# Aronszajn's intermediate Hamiltonians, which keep a few squares of a positive perturbation: one Cl–O σ bond and two lone pairs of chlorine peroxide with its O2–O3 bond stretched to 1.80 Å

Chlorine peroxide (Cl₂O₂, SMILES ClOOCl, with its heavy atoms numbered from the left), with its O2–O3 bond stretched from 1.32 to 1.80 Å. Bond lengths in Å: Cl1–O2 1.74. We keep 6 electrons in 4 localized RHF/6-31G orbitals, and freeze the other 44. Filled in the mean field: 1 = s(Cl1), 2 = σ(Cl1–O2), 3 = p(O2). Empty: 4 = σ*(Cl1–O2). The exchange integrals (pq|pq) listed below are rounded up, to keep the repulsion positive.

H = Σ h_pq E_pq + ½ Σ (pq|rs) (E_pq E_rs − δ_qr E_ps), where E_pq = a†_p↑ a_q↑ + a†_p↓ a_q↓. It is defined by these rounded integrals, in units of 5 millihartree, with h_pq = h_qp and (pq|rs) = (qp|rs) = (rs|pq). Any others are zero.
h11 = −586, h22 = −667, h33 = −611, h44 = −530, h12 = −51, h14 = −44, h24 = 59
(11|11) = 121, (11|22) = 79, (11|33) = 52, (11|44) = 86, (22|22) = 126, (22|33) = 114, (22|44) = 111, (33|33) = 162, (33|44) = 103, (44|44) = 106
(12|12) = 8, (14|14) = 13, (23|23) = 7, (24|24) = 36, (34|34) = 5
(11|12) = −2, (11|14) = −6, (11|24) = 24, (22|12) = 8, (22|14) = 14, (22|24) = −19, (33|12) = 3, (33|14) = 12, (33|24) = −42, (44|12) = 4, (44|14) = 8, (44|24) = −12
(12|14) = 9, (12|24) = 2, (14|24) = −4, (23|34) = −5

Proved bounds are rounded outwards, and the gaps between them come from the printed numbers. Means, estimates and other approximate numbers below are rounded one at a time, so a list of them can miss its exact total in the last digit, and one that shows as zero may just be small.

Let E be the lowest energy of 6 electrons in a singlet. The plan is to write H = B + V, where B's spectrum is known and V is positive, and then to keep just enough of V. We use the whole space to decide what to keep. But the proof needs V's action on only a few states, so it also works when there are infinitely many, provided that B has only finitely many levels, and no continuum, below E. Write n1 = E_11, T12 = E_12 + E_21 and so on.

## A trial state

H is small enough to diagonalize numerically, so we use the ground state and its energy to choose a short trial state, allowing up to nine configurations and 30 determinants in all. For an upper bound, mix these configurations, where |↑↓22⟩ means a†_1↑ a†_2↓ a†_3↑ a†_3↓ a†_4↑ a†_4↓ acting on the vacuum, and so on:
φ1 = |2220⟩
φ2 = |2022⟩
φ3 = |↑↓22⟩ − |↓↑22⟩
φ4 = |0222⟩
φ5 = |2202⟩
The determinant |2220⟩ has the energy −2·586 − 2·667 − 2·611 + 121 + 126 + 162 + 4·79 + 4·52 + 4·114 − 2·8 − 2·7 = −2369. By the Slater–Condon rules, the lower triangle of ⟨φi|H + 2369|φj⟩ is
φ1: 0
φ2: 36, 232
φ3: 8, −70, 522
φ4: 13, 8, −50, 363
φ5: 5, 7, 0, 0, 146
Take ψ = 50 φ1 − 8 φ2 − 2 φ3 − 2 φ4 − φ5. Then ⟨ψ|H + 2369|ψ⟩ = −17238 and ⟨ψ|ψ⟩ = 2577, so E ≤ −2369 − 17238/2577 ≤ −2375.68.

## Choosing the solvable part

Taking V to be the whole repulsion would leave a lowest energy of about −3838, which is far too low. So put only the repulsion of the density's fluctuation into V. That is ½ Σ (pq|rs) δE_pq δE_rs, with each δE measured from its mean in φ1, and an exact Cholesky factorization shows that it is a sum of squares. What it leaves of H is
−1798 − 153 n1 − 117.5 n2 − 42 n3 − 10 n4 − 34 T12 − 6 T14 − 1.5 T24
Squaring a_p ± a_q and its adjoint bounds each ±T_pq by n_p + n_q, by 4 − n_p − n_q, and so by 2. Use the first if φ1 has fewer than two electrons in p and q, the second if it has more, and otherwise 2. Putting those squares into V too leaves
B = −1949 − 119 n1 − 83.5 n2 − 42 n3 − 10 n4

From here on, measure energies from −2369, so that the upper bound from ψ is −6.68. With the occupations written in a row, the lowest of B's 10 singlet levels are
−69 for 2220, −37 for 2211, −5 for 2202, 4.5 for 2121, 36.5 for 2112
Each square that we keep will have rank one, so adding it to B can lift only one level past a given energy. So a tight bound needs a square for each level of B below E. If no level lies between E and the energy of ψ, that is two squares.

## Keeping one square

Since V = H − B is positive, the Cauchy–Schwarz inequality gives V ≥ V|ψ⟩⟨ψ|V/⟨ψ|V|ψ⟩. More generally, for several states u,
V ≥ Σ V|u_j⟩ (S⁻¹)_jk ⟨u_k|V, with S_jk = ⟨u_j|V|u_k⟩,
because the difference is (1 − R)† V (1 − R), for R = Σ |u_j⟩ (S⁻¹)_jk ⟨u_k|V. Call B plus the right-hand side H′. It acts on each u just as H does, so it is best to start with a good trial state.
For the normalized ψ, V has a mean of about 57.7, and Vψ has a length of about 63.5, with 93% of its weight on 2220 and 4.5% on 2022, leaving out any smaller parts.

The lowest levels of H′ are now about −37.00, −7.36 and −4.70. In its lowest state, the part of V that has been left out has a mean of about 84.00.

## The second square

Let w be the lowest state of H′, normalized, and V′ the part of V that is left out. Adding a state χ to the u raises the energy of w by ⟨χ|V′|w⟩²/⟨χ|V′|χ⟩, but the lowest level can't rise past the present second one. For each new square, we evaluate that formula for every configuration of up to six determinants that the u don't already span. The leading candidates are those in the top three, either by that formula or by their weight in w. Here are the leading candidates out of 10 configurations, with computed values.

|2220⟩: weight 0.000 in w, raises its energy by 0.00, new lowest level −37.00
|22↑↓⟩ − |22↓↑⟩: weight 1.000 in w, raises its energy by 84.00, new lowest level −7.36
|2202⟩: weight 0.000 in w, raises its energy by 0.00, new lowest level −37.00
|2↑↓2⟩ − |2↓↑2⟩: weight 0.000 in w, raises its energy by 9.46, new lowest level −33.75
|↑2↓2⟩ − |↓2↑2⟩: weight 0.000 in w, raises its energy by 0.17, new lowest level −36.91

Take χ1 = |22↑↓⟩ − |22↓↑⟩. For the normalized χ1, V has a mean of about 84.0, and Vχ1 has a length of about 91.1, with 85% of its weight on 2211 and 15% on 2112, leaving out any smaller parts.

The lowest levels of H′ are now about −7.36, −4.70 and 4.77. In its lowest state, the part of V that has been left out has a mean of about 17.36.
The lowest level is now within about 12% of the upper bound, which is our rule for stopping.

## Proving the bound

Completing squares in two different orders shows that the number of levels of H′ below L is the number of levels of B below L, less the number of negative eigenvalues of the Weinstein–Aronszajn matrix
W_jk = S_jk + ⟨u_j|V (B − L)⁻¹ V|u_k⟩.
Take L = −7.36, which has two levels of B below it. With the states as written, and not normalized, the lower triangle of W is about
ψ: −0.229
χ1: 0, −252
Gaussian elimination in exact arithmetic, on the unrounded matrix, gives pivots of about −0.23 and −252, of which two are negative. So H′ has no level below L, and E ≥ −2369 − 7.36 = −2376.36.

## Result

So −2376.36 ≤ E ≤ −2375.68 is proved for this Hamiltonian. The window is 0.68 wide (about 3.4 millihartree), against the 6.68 by which the upper bound lies below the mean-field determinant. Diagonalizing in floating point gives E ≈ −2375.75, which isn't part of the proof.

# The same method for one Cl–O σ bond and two lone pairs of chlorine peroxide with its O2–O3 bond stretched to 3.10 Å

Chlorine peroxide (Cl₂O₂, SMILES ClOOCl, with its heavy atoms numbered from the left), with its O2–O3 bond stretched from 1.32 to 3.10 Å. Bond lengths in Å: Cl1–O2 1.74. We keep 6 electrons in 4 localized RHF/6-31G orbitals, and freeze the other 44. Filled in the mean field: 1 = s(Cl1), 2 = σ(Cl1–O2), 3 = p(O2). Empty: 4 = σ*(Cl1–O2). The exchange integrals (pq|pq) listed below are rounded up, to keep the repulsion positive.

H = Σ h_pq E_pq + ½ Σ (pq|rs) (E_pq E_rs − δ_qr E_ps), where E_pq = a†_p↑ a_q↑ + a†_p↓ a_q↓. It is defined by these rounded integrals, in units of 5 millihartree, with h_pq = h_qp and (pq|rs) = (qp|rs) = (rs|pq). Any others are zero.
h11 = −589, h22 = −648, h33 = −595, h44 = −532, h12 = −54, h14 = −40, h24 = 51
(11|11) = 122, (11|22) = 81, (11|33) = 51, (11|44) = 82, (22|22) = 121, (22|33) = 108, (22|44) = 111, (33|33) = 162, (33|44) = 110, (44|44) = 110
(12|12) = 9, (14|14) = 12, (23|23) = 6, (24|24) = 36, (34|34) = 6
(11|12) = −3, (11|14) = −6, (11|24) = 25, (22|12) = 9, (22|14) = 13, (22|24) = −12, (33|12) = 4, (33|14) = 12, (33|24) = −42, (44|12) = 4, (44|14) = 8, (44|24) = −16
(12|14) = 9, (12|24) = 2, (14|24) = −4, (23|34) = −5

Let E be the lowest energy of 6 electrons in a singlet.

## A trial state

H is small enough to diagonalize numerically, so we use the ground state and its energy to choose a short trial state, allowing up to nine configurations and 30 determinants in all. For an upper bound, mix these configurations, where |↑↓22⟩ means a†_1↑ a†_2↓ a†_3↑ a†_3↓ a†_4↑ a†_4↓ acting on the vacuum, and so on:
φ1 = |2220⟩
φ2 = |2022⟩
φ3 = |↑↓22⟩ − |↓↑22⟩
φ4 = |0222⟩
φ5 = |2202⟩
The determinant |2220⟩ has the energy −2·589 − 2·648 − 2·595 + 122 + 121 + 162 + 4·81 + 4·51 + 4·108 − 2·9 − 2·6 = −2329. By the Slater–Condon rules, the lower triangle of ⟨φi|H + 2329|φj⟩ is
φ1: 0
φ2: 36, 227
φ3: 8, −74, 556
φ4: 12, 9, −50, 392
φ5: 6, 6, 0, 0, 126
Take ψ = 100 φ1 − 16 φ2 − 4 φ3 − 3 φ4 − 4 φ5. Then ⟨ψ|H + 2329|ψ⟩ = −70088 and ⟨ψ|ψ⟩ = 10313, so E ≤ −2329 − 70088/10313 ≤ −2335.79.

## Choosing the solvable part

Taking V to be the whole repulsion would leave a lowest energy of about −3766, which is far too low. So put only the repulsion of the density's fluctuation into V. That is ½ Σ (pq|rs) δE_pq δE_rs, with each δE measured from its mean in φ1, and an exact Cholesky factorization shows that it is a sum of squares. What it leaves of H is
−1770 − 152.5 n1 − 114 n2 − 40 n3 − 8 n4 − 35 T12 − 4 T14 + 5 T24
Squaring a_p ± a_q and its adjoint bounds each ±T_pq by n_p + n_q, by 4 − n_p − n_q, and so by 2. Use the first if φ1 has fewer than two electrons in p and q, the second if it has more, and otherwise 2. Putting those squares into V too leaves
B = −1928 − 117.5 n1 − 79 n2 − 40 n3 − 8 n4

From here on, measure energies from −2329, so that the upper bound from ψ is −6.79. With the occupations written in a row, the lowest of B's 10 singlet levels are
−72 for 2220, −40 for 2211, −8 for 2202, −1 for 2121, 31 for 2112, 37.5 for 1221
Each square that we keep will have rank one, so adding it to B can lift only one level past a given energy. So a tight bound needs a square for each level of B below E. If no level lies between E and the energy of ψ, that is three squares.

## Keeping one square

For the normalized ψ, V has a mean of about 60.8, and Vψ has a length of about 66.1, with 95% of its weight on 2220 and 3.9% on 2022, leaving out any smaller parts.

The lowest levels of H′ are now about −40.00, −8.12 and −7.27. In its lowest state, the part of V that has been left out has a mean of about 83.00.

## The second square

Here are the leading candidates out of 10 configurations, with computed values.

|2220⟩: weight 0.000 in w, raises its energy by 0.00, new lowest level −40.00
|22↑↓⟩ − |22↓↑⟩: weight 1.000 in w, raises its energy by 83.00, new lowest level −8.12
|2202⟩: weight 0.000 in w, raises its energy by 0.00, new lowest level −40.00
|2↑↓2⟩ − |2↓↑2⟩: weight 0.000 in w, raises its energy by 8.68, new lowest level −36.92
|↑2↓2⟩ − |↓2↑2⟩: weight 0.000 in w, raises its energy by 0.04, new lowest level −39.98

Take χ1 = |22↑↓⟩ − |22↓↑⟩. For the normalized χ1, V has a mean of about 83.0, and Vχ1 has a length of about 89.0, with 87% of its weight on 2211 and 13% on 2112, leaving out any smaller parts.

The lowest levels of H′ are now about −8.12, −7.27 and −0.40. In its lowest state, the part of V that has been left out has a mean of about 118.46.

## The third square

|2220⟩: weight 0.130 in w, raises its energy by 8.89, new lowest level −7.40
|2202⟩: weight 0.857 in w, raises its energy by 117.17, new lowest level −7.38
|2↑2↓⟩ − |2↓2↑⟩: weight 0.009 in w, raises its energy by 0.34, new lowest level −8.11

Take χ2 = |2202⟩. For the normalized χ2, V has a mean of about 134.0, and Vχ2 has a length of about 134.5, with 99% of its weight on 2202, leaving out any smaller parts.

The lowest levels of H′ are now about −7.38, −0.42 and 11.16. In its lowest state, the part of V that has been left out has a mean of about 11.49.
The lowest level is now within about 12% of the upper bound, which is our rule for stopping.

## Proving the bound

Take L = −7.38, which has three levels of B below it. With the states as written, and not normalized, the lower triangle of W is about
ψ: −1550
χ1: 0, −203
χ2: 6593, 0, −28820
Gaussian elimination in exact arithmetic, on the unrounded matrix, gives pivots of about −1550, −203 and −775, of which three are negative. So H′ has no level below L, and E ≥ −2329 − 7.38 = −2336.38.

## Result

So −2336.38 ≤ E ≤ −2335.79 is proved for this Hamiltonian. The window is 0.59 wide (about 2.9 millihartree), against the 6.79 by which the upper bound lies below the mean-field determinant. Diagonalizing in floating point gives E ≈ −2335.83, which isn't part of the proof.

# The same method for 5 electrons in 4 orbitals of CrCl(CN)₅⁻

CrCl(CN)₅⁻, octahedral at the metal. Bond lengths in Å: Cr–C11 1.97; C11–N12 1.17. We keep 5 electrons in 4 localized ROHF/6-31G orbitals of the doublet, and freeze the other 102. Filled in the mean field: 1 = σ(Cr–C11), 2 = π(C11–N12). Half filled: 3 = py(Cl). Empty: 4 = π*(C11–N12). The exchange integrals (pq|pq) listed below are rounded up, to keep the repulsion positive.

H = Σ h_pq E_pq + ½ Σ (pq|rs) (E_pq E_rs − δ_qr E_ps), where E_pq = a†_p↑ a_q↑ + a†_p↓ a_q↓. It is defined by these rounded integrals, in units of 10 millihartree, with h_pq = h_qp and (pq|rs) = (qp|rs) = (rs|pq). Any others are zero.
h11 = −207, h22 = −174, h33 = −124, h44 = −146, h13 = 5, h23 = 1, h24 = −17
(11|11) = 61, (11|22) = 37, (11|33) = 20, (11|44) = 44, (22|22) = 52, (22|33) = 15, (22|44) = 52, (33|33) = 52, (33|44) = 16, (44|44) = 55
(12|12) = 3, (13|13) = 1, (14|14) = 5, (23|23) = 1, (24|24) = 16
(11|13) = −3, (11|24) = 12, (22|13) = −2, (22|23) = −1, (22|24) = −5, (33|13) = 2, (33|23) = 1, (33|24) = 2, (44|13) = −2, (44|23) = −1, (44|24) = −1
(12|14) = 3, (13|24) = −1

Let E be the lowest energy of 5 electrons in a doublet.

## A trial state

H is small enough to diagonalize numerically, so we use the ground state and its energy to choose a short trial state, allowing up to nine configurations and 30 determinants in all. For an upper bound, mix these configurations, where |22↑0⟩ means a†_1↑ a†_1↓ a†_2↑ a†_2↓ a†_3↑ acting on the vacuum, and so on:
φ1 = |22↑0⟩
φ2 = |20↑2⟩
φ3 = |02↑2⟩
φ4 = |2↑20⟩
The determinant |22↑0⟩ has the energy −2·207 − 2·174 − 124 + 61 + 52 + 4·37 + 2·20 + 2·15 − 2·3 − 1 − 1 = −563. By the Slater–Condon rules, the lower triangle of ⟨φi|H + 563|φj⟩ is
φ1: 0
φ2: 16, 86
φ3: 5, 3, 143
φ4: −1, 0, 0, 18
Take ψ = 100 φ1 − 18 φ2 − 3 φ3 + 5 φ4. Then ⟨ψ|H + 563|ψ⟩ = −31675 and ⟨ψ|ψ⟩ = 10358, so E ≤ −563 − 31675/10358 ≤ −566.05.

## Choosing the solvable part

Taking V to be the whole repulsion would leave a lowest energy of about −917, which is far too low. So put only the repulsion of the density's fluctuation into V. That is ½ Σ (pq|rs) δE_pq δE_rs, with each δE measured from its mean in φ1, and an exact Cholesky factorization shows that it is a sum of squares. What it leaves of H is
−470 − 26 n1 − 17 n2 − 29 n3 + 24 n4 − 2.5 T13 + 0.5 T24
Squaring a_p ± a_q and its adjoint bounds each ±T_pq by n_p + n_q, by 4 − n_p − n_q, and so by 2. Use the first if φ1 has fewer than two electrons in p and q, the second if it has more, and otherwise 2. Putting those squares into V too leaves
B = −481 − 23.5 n1 − 17 n2 − 26.5 n3 + 24 n4

From here on, measure energies from −563, so that the upper bound from ψ is −3.05. With the occupations written in a row, the lowest of B's 20 doublet levels are
−35 for 2120, −28.5 for 1220, −25.5 for 2210, 6 for 2021, 12.5 for 1121 (two states), 15.5 for 2111 (two states)
Each square that we keep will have rank one, so adding it to B can lift only one level past a given energy. So a tight bound needs a square for each level of B below E. If no level lies between E and the energy of ψ, that is three squares.

## Keeping one square

For the normalized ψ, V has a mean of about 19.8, and Vψ has a length of about 24.6, with 80% of its weight on 2210 and 18% on 2012, leaving out any smaller parts.

The lowest levels of H′ are now about −34.96, −28.50 and −3.16. In its lowest state, the part of V that has been left out has a mean of about 53.02.

## The second square

Here are the leading candidates out of 20 configurations, with computed values.

|22↑0⟩: weight 0.003 in w, raises its energy by 8.10, new lowest level −28.79
|2↑20⟩: weight 0.997 in w, raises its energy by 53.02, new lowest level −28.50
|202↑⟩: weight 0.000 in w, raises its energy by 1.15, new lowest level −34.48
|20↑2⟩: weight 0.000 in w, raises its energy by 0.05, new lowest level −34.92

Take χ1 = |2↑20⟩. For the normalized χ1, V has a mean of about 53.0, and Vχ1 has a length of about 53.9, with 97% of its weight on 2120 and 2.2% on 2021, leaving out any smaller parts.

The lowest levels of H′ are now about −28.50, −3.17 and 2.88. In its lowest state, the part of V that has been left out has a mean of about 60.50.

## The third square

|22↑0⟩: weight 0.000 in w, raises its energy by 0.00, new lowest level −28.50
|220↑⟩: weight 0.000 in w, raises its energy by 0.00, new lowest level −28.50
|↑220⟩: weight 1.000 in w, raises its energy by 60.50, new lowest level −3.17
|↑↓2↑⟩ − |↓↑2↑⟩: weight 0.000 in w, raises its energy by 1.36, new lowest level −27.92
|↑022⟩: weight 0.000 in w, raises its energy by 4.61, new lowest level −25.82

Take χ2 = |↑220⟩. For the normalized χ2, V has a mean of about 60.5, and Vχ2 has a length of about 63.6, with 91% of its weight on 1220, 6.3% on 1022 and 3.1% on 1121, leaving out any smaller parts.

The lowest levels of H′ are now about −3.17, 2.88 and 8.69. In its lowest state, the part of V that has been left out has a mean of about 0.59.
The lowest level is now within about 12% of the upper bound, which is our rule for stopping.

## Proving the bound

Take L = −3.18, which has three levels of B below it. With the states as written, and not normalized, the lower triangle of W is about
ψ: −171
χ1: 29.2, −27.5
χ2: −76.4, 0, −71.4
Gaussian elimination in exact arithmetic, on the unrounded matrix, gives pivots of about −171, −23 and −30, of which three are negative. So H′ has no level below L, and E ≥ −563 − 3.18 = −566.18.

## Result

So −566.18 ≤ E ≤ −566.05 is proved for this Hamiltonian. The window is 0.13 wide (about 1.3 millihartree), against the 3.05 by which the upper bound lies below the mean-field determinant. Diagonalizing in floating point gives E ≈ −566.08, which isn't part of the proof.

# The same method for one S–S σ bond and four lone pairs of disulfane with its H3–S1–S2–H4 dihedral at 90°

Disulfane (H₂S₂, SMILES SS, with its heavy atoms numbered from the left), turned about its S1–S2 bond so that the dihedral H3–S1–S2–H4 is 90° (from 96°). Bond lengths in Å: S1–S2 2.04. We keep 10 electrons in 6 localized RHF/6-31G* orbitals, and freeze the other 24. Filled in the mean field: 1 = σ(S1–S2), 2 = sp(S1), 3 = sp(S2), 4 = p(S1), 5 = p(S2). Empty: 6 = σ*(S1–S2). The exchange integrals (pq|pq) listed below are rounded up, to keep the repulsion positive.

H = Σ h_pq E_pq + ½ Σ (pq|rs) (E_pq E_rs − δ_qr E_ps), where E_pq = a†_p↑ a_q↑ + a†_p↓ a_q↓. It is defined by these rounded integrals, in units of 10 millihartree, with h_pq = h_qp and (pq|rs) = (qp|rs) = (rs|pq). Any others are zero.
h11 = −412, h22 = −362, h33 = −362, h44 = −331, h55 = −331, h66 = −332, h12 = −26, h13 = −26, h14 = −1, h15 = 1, h23 = 5, h24 = −1, h25 = 5, h26 = −22, h34 = −5, h35 = 1, h36 = 22
(11|11) = 57, (11|22) = 36, (11|33) = 36, (11|44) = 37, (11|55) = 37, (11|66) = 45, (22|22) = 58, (22|33) = 20, (22|44) = 45, (22|55) = 21, (22|66) = 36, (33|33) = 58, (33|44) = 21, (33|55) = 45, (33|66) = 36, (44|44) = 47, (44|55) = 23, (44|66) = 35, (55|55) = 47, (55|66) = 35, (66|66) = 41
(12|12) = 3, (13|13) = 3, (14|14) = 3, (15|15) = 3, (16|16) = 11, (23|23) = 1, (24|24) = 9, (25|25) = 1, (26|26) = 5, (34|34) = 1, (35|35) = 9, (36|36) = 5, (46|46) = 2, (56|56) = 2
(11|12) = 4, (11|13) = 4, (11|23) = −1, (11|25) = −1, (11|26) = 6, (11|34) = 1, (11|36) = −6, (22|13) = 1, (22|15) = −1, (22|16) = 10, (22|26) = −2, (22|35) = −1, (22|36) = −4, (33|12) = 1, (33|14) = 1, (33|16) = −10, (33|24) = 1, (33|26) = 4, (33|36) = 2, (44|12) = 2, (44|13) = 1, (44|16) = 8, (44|23) = −1, (44|26) = 1, (44|36) = −4, (55|12) = 1, (55|13) = 2, (55|16) = −8, (55|23) = −1, (55|26) = 4, (55|36) = −1, (66|12) = 2, (66|13) = 2, (66|23) = −1, (66|26) = 3, (66|36) = −3
(12|16) = 1, (12|26) = 3, (13|16) = −1, (13|36) = −3, (14|24) = 2, (14|46) = 2, (15|35) = 2, (15|56) = −2, (16|26) = −1, (16|36) = −1, (24|46) = 1, (35|56) = −1

Let E be the lowest energy of 10 electrons in a singlet.

## A trial state

H is small enough to diagonalize numerically, so we use the ground state and its energy to choose a short trial state, allowing up to nine configurations and 30 determinants in all. For an upper bound, mix these configurations, where |22↑22↓⟩ means a†_1↑ a†_1↓ a†_2↑ a†_2↓ a†_3↑ a†_4↑ a†_4↓ a†_5↑ a†_5↓ a†_6↓ acting on the vacuum, and so on:
φ1 = |222220⟩
φ2 = |22↑22↓⟩ − |22↓22↑⟩ − |2↑222↓⟩ + |2↓222↑⟩
φ3 = |022222⟩
φ4 = |220222⟩ + |202222⟩
φ5 = |↑2↓222⟩ − |↓2↑222⟩ + |↑↓2222⟩ − |↓↑2222⟩
φ6 = |222202⟩ + |222022⟩
The determinant |222220⟩ has the energy −2·412 − 2·362 − 2·362 − 2·331 − 2·331 + 57 + 58 + 58 + 47 + 47 + 4·36 + 4·36 + 4·37 + 4·37 + 4·20 + 4·45 + 4·21 + 4·21 + 4·45 + 4·23 − 2·3 − 2·3 − 2·3 − 2·3 − 2·1 − 2·9 − 2·1 − 2·1 − 2·9 = −2111. By the Slater–Condon rules, the lower triangle of ⟨φi|H + 2111|φj⟩ is
φ1: 0
φ2: −16, 252
φ3: 11, 4, 124
φ4: 10, −36, 6, 296
φ5: 4, −52, −60, −44, 476
φ6: 4, 4, 6, 20, −8, 152
Take ψ = 200 φ1 + 11 φ2 − 19 φ3 − 5 φ4 − 3 φ5 − 4 φ6. Then ⟨ψ|H + 2111|ψ⟩ = −95960 and ⟨ψ|ψ⟩ = 40963, so E ≤ −2111 − 95960/40963 ≤ −2113.34.

## Choosing the solvable part

Taking V to be the whole repulsion would leave a lowest energy of about −3633, which is far too low. So put only the repulsion of the density's fluctuation into V. That is ½ Σ (pq|rs) δE_pq δE_rs, with each δE measured from its mean in φ1, and an exact Cholesky factorization shows that it is a sum of squares. What it leaves of H is
−1818 − 46 n1 − 40.5 n2 − 40.5 n3 − 16 n4 − 16 n5 + 9 n6 − 12.5 T12 − 12.5 T13 + T14 − T15 − T23 + T24 + 3 T25 + 2.5 T26 − 3 T34 − T35 − 2.5 T36
Squaring a_p ± a_q and its adjoint bounds each ±T_pq by n_p + n_q, by 4 − n_p − n_q, and so by 2. Use the first if φ1 has fewer than two electrons in p and q, the second if it has more, and otherwise 2. Putting those squares into V too leaves
B = −1972 − 19 n1 − 23 n2 − 23 n3 − 11 n4 − 11 n5 + 9 n6

From here on, measure energies from −2111, so that the upper bound from ψ is −2.34. With the occupations written in a row, the lowest of B's 21 singlet levels are
−35 for 222220, −15 for 222211, −15 for 222121, −7 for 122221, −3 for 221221, −3 for 212221, 5 for 222202, 5 for 222112, 5 for 222022
Each square that we keep will have rank one, so adding it to B can lift only one level past a given energy. So a tight bound needs a square for each level of B below E. If no level lies between E and the energy of ψ, that is six squares.

## Keeping one square

For the normalized ψ, V has a mean of about 31.6, and Vψ has a length of about 32.4, with 99% of its weight on 222220, leaving out any smaller parts.

The lowest levels of H′ are now about −15.01, −15.00 and −7.00. In its lowest state, the part of V that has been left out has a mean of about 45.97.

## The second square

Here are the leading candidates out of 21 configurations, with computed values.

|222220⟩: weight 0.001 in w, raises its energy by 0.12, new lowest level −15.00
|2222↑↓⟩ − |2222↓↑⟩: weight 0.499 in w, raises its energy by 22.98, new lowest level −15.00
|222↑2↓⟩ − |222↓2↑⟩: weight 0.499 in w, raises its energy by 22.98, new lowest level −15.00
|↑222↓2⟩ − |↓222↑2⟩: weight 0.000 in w, raises its energy by 0.66, new lowest level −15.00

Take χ1 = |2222↑↓⟩ − |2222↓↑⟩. For the normalized χ1, V has a mean of about 46.0, and Vχ1 has a length of about 47.5, with 94% of its weight on 222211 and 4.4% on 122212, leaving out any smaller parts.

The lowest levels of H′ are now about −15.00, −7.00 and −3.11. In its lowest state, the part of V that has been left out has a mean of about 45.98.

## The third square

|222220⟩: weight 0.001 in w, raises its energy by 0.06, new lowest level −14.99
|222↑2↓⟩ − |222↓2↑⟩: weight 0.999 in w, raises its energy by 45.98, new lowest level −7.01
|2↑2↓22⟩ − |2↓2↑22⟩: weight 0.000 in w, raises its energy by 0.26, new lowest level −14.94
|↑22↓22⟩ − |↓22↑22⟩: weight 0.000 in w, raises its energy by 1.33, new lowest level −14.66
|022222⟩: weight 0.000 in w, raises its energy by 0.00, new lowest level −15.00

Take χ2 = |222↑2↓⟩ − |222↓2↑⟩. For the normalized χ2, V has a mean of about 46.0, and Vχ2 has a length of about 47.5, with 94% of its weight on 222121 and 4.4% on 122122, leaving out any smaller parts.

The lowest levels of H′ are now about −7.01, −3.16 and −3.03. In its lowest state, the part of V that has been left out has a mean of about 75.73.

## The fourth square

|22↑22↓⟩ − |22↓22↑⟩: weight 0.000 in w, raises its energy by 2.08, new lowest level −6.90
|2↑222↓⟩ − |2↓222↑⟩: weight 0.000 in w, raises its energy by 2.08, new lowest level −6.90
|↑2222↓⟩ − |↓2222↑⟩: weight 0.998 in w, raises its energy by 75.73, new lowest level −3.24
|↑222↓2⟩ − |↓222↑2⟩: weight 0.000 in w, raises its energy by 0.00, new lowest level −7.01
|↑22↓22⟩ − |↓22↑22⟩: weight 0.000 in w, raises its energy by 0.00, new lowest level −7.01

Take χ3 = |↑2222↓⟩ − |↓2222↑⟩. For the normalized χ3, V has a mean of about 76.0, and Vχ3 has a length of about 78.2, with 94% of its weight on 122221, 2.4% on 212221 and 2.4% on 221221, leaving out any smaller parts.

The lowest levels of H′ are now about −3.24, −3.16 and −2.31. In its lowest state, the part of V that has been left out has a mean of about 62.21.

## The fifth square

|22↑22↓⟩ − |22↓22↑⟩: weight 0.471 in w, raises its energy by 31.20, new lowest level −3.20
|2↑222↓⟩ − |2↓222↑⟩: weight 0.471 in w, raises its energy by 31.20, new lowest level −3.20
|↑222↓2⟩ − |↓222↑2⟩: weight 0.000 in w, raises its energy by 0.00, new lowest level −3.24
|↑2↓222⟩ − |↓2↑222⟩: weight 0.000 in w, raises its energy by 0.87, new lowest level −3.21

Take χ4 = |22↑22↓⟩ − |22↓22↑⟩. For the normalized χ4, V has a mean of about 68.0, and Vχ4 has a length of about 71.8, with 90% of its weight on 221221, 3.3% on 121222, 3.1% on 220222 and 2.8% on 122221, leaving out any smaller parts.

The lowest levels of H′ are now about −3.20, −2.35 and 4.96. In its lowest state, the part of V that has been left out has a mean of about 60.86.

## The sixth square

|222220⟩: weight 0.019 in w, raises its energy by 18.35, new lowest level −2.40
|2↑222↓⟩ − |2↓222↑⟩: weight 0.945 in w, raises its energy by 60.83, new lowest level −2.39
|↑222↓2⟩ − |↓222↑2⟩: weight 0.000 in w, raises its energy by 0.00, new lowest level −3.20
|↑↓2222⟩ − |↓↑2222⟩: weight 0.000 in w, raises its energy by 1.71, new lowest level −2.84

Take χ5 = |2↑222↓⟩ − |2↓222↑⟩. For the normalized χ5, V has a mean of about 68.0, and Vχ5 has a length of about 71.8, with 90% of its weight on 212221, 3.3% on 112222, 3.1% on 202222 and 2.8% on 122221, leaving out any smaller parts.

The lowest levels of H′ are now about −2.39, 4.96 and 5.00. In its lowest state, the part of V that has been left out has a mean of about 0.14.
The lowest level is now within about 12% of the upper bound, which is our rule for stopping.

## Proving the bound

Take L = −2.4, which has six levels of B below it. With the states as written, and not normalized, the lower triangle of W is about
ψ: −4012
χ1: −90.1, −261
χ2: −90.1, −19.6, −261
χ3: 0, 41.7, −41.7, −3313
χ4: 4260, −217, −684, −3175, −15333
χ5: −4260, 684, 217, −3175, −963, −15333
Gaussian elimination in exact arithmetic, on the unrounded matrix, gives pivots of about −4012, −259, −258, −3299, −5299 and −1825, of which six are negative. So H′ has no level below L, and E ≥ −2111 − 2.4 = −2113.4.

## Result

So −2113.40 ≤ E ≤ −2113.34 is proved for this Hamiltonian. The window is 0.06 wide (about 0.60 millihartree), against the 2.34 by which the upper bound lies below the mean-field determinant. Diagonalizing in floating point gives E ≈ −2113.36, which isn't part of the proof.